Four charged spinless bosons on a sphere around a monopole

Four charged spinless bosons move on a continuous sphere of radius R = 1 bohr, pierced evenly by three flux quanta (all Landau levels, no Zeeman term). In units of R and ħ²/mR², and with kinetic momenta π, H = Σ½πᵢ² + ΣV over six pairs, with V = 1/r along the chord r. E is the lowest level with L = 2.

Bounds are rounded outwards (lower ones down, upper ones up). Gaps come from the printed numbers.

Shells l = 3/2, 5/2, 7/2, 9/2, … have energies 0.75, 3.25, 6.75, 11.25, … This symmetry first occurs in the configuration (3/2)⁴, and has 1, 3, 5, 3, 3, 8, 2, … multiplets at kinetic energies 3, 5.5, 8, 9, 10.5, 11.5, 13, … So r ≤ 2 gives E ≥ 3 + 6 × 0.5 = 6.

In Legendre polynomials 1/r = ΣPₖ and r = 4/3 − (4/5)P₁ − (4/21)P₂ − (4/45)P₃ − … By exchange symmetry and angular momentum J, that state and the first of some other symmetries have these numbers of pairs.
pair | J | ⟨1/r⟩ = ⟨P₀⟩ + ⟨P₁⟩ + … | ⟨r⟩ | L = 2 | L = 3 | L = 0 | L = 4
(3/2)², symmetric | 1 | 1 − 11/25 + 1/25 + 3/175 = 108/175 | 176/105 | 18/5 | 3 | 21/5 | 11/5
(3/2)², symmetric | 3 | 1 + 9/25 + 1/25 + 1/1225 = 1716/1225 | 2288/2205 | 12/5 | 3 | 9/5 | 19/5
For L = 2, first order is 3 + 1 × (2.2217 + 3.3620), so E ≤ 8.584. Bazley's V ≥ Π(ΠV⁻¹Π)⁻¹Π, with Π projecting on this configuration, puts 1/⟨r⟩ for ⟨1/r⟩, giving 3 + 1 × (2.1477 + 2.3129) ≈ 7.461, but the untouched levels start at 5.5, so only that much is proved.

Projecting V + c on all products under a kinetic cut leaves the others above cut − 6c. For example 1/(V + 3.2) ≈ 0.245 − 0.0420P₁ − 0.0297P₂ − 0.0223P₃ − … Against Rayleigh–Ritz there, relative to the Coulomb shift 5.24:
cut | multiplets | c | lower | upper | gap | time
8 | 4 | 0 | 7.732 | 8.470 | 14% | 20 ms
11.5 | 15 | 0.5 | 7.953 | 8.329 | 7.2% | 60 ms
16 | 41 | 1.2 | 8.053 | 8.260 | 4.0% | 0.14 s
21 | 86 | 2.1 | 8.094 | 8.244 | 2.9% | 0.34 s
27.5 | 176 | 3.2 | 8.117 | 8.237 | 2.3% | 6.7 s (with set-up for all rows)
At the last cut c = 0 would give 8.062. Altogether 8.117 ≤ E ≤ 8.237. In the trial state's main configurations, the projected (and trial) state has weight 0.953 (0.939) in (3/2)⁴, 0.027 (0.032) in (3/2)³(5/2), 0.011 (0.015) in (3/2)²(5/2)², 0.004 (0.006) in (3/2)³(7/2) and 0.003 (0.005) in (3/2)²(5/2)(7/2), and its pairs average P₁ ≈ −0.163 (−0.166), P₂ ≈ 0.017 (0.011) and P₃ ≈ −0.008 (−0.013).

The same method encloses those other symmetries' lowest levels.
symmetry | first in | first order | lowest level | against E
L = 3 | (3/2)⁴ | 3 + 1 × (1.8514 + 4.2024) ≈ 9.054 | [8.27, 8.41] | 0.033 to 0.293 above
L = 0 | (3/2)⁴ | 3 + 1 × (2.5920 + 2.5215) ≈ 8.114 | [7.689, 7.771] | 0.346 to 0.548 below
L = 4 | (3/2)⁴ | 3 + 1 × (1.3577 + 5.3231) ≈ 9.681 | [8.74, 8.92] | 0.503 to 0.803 above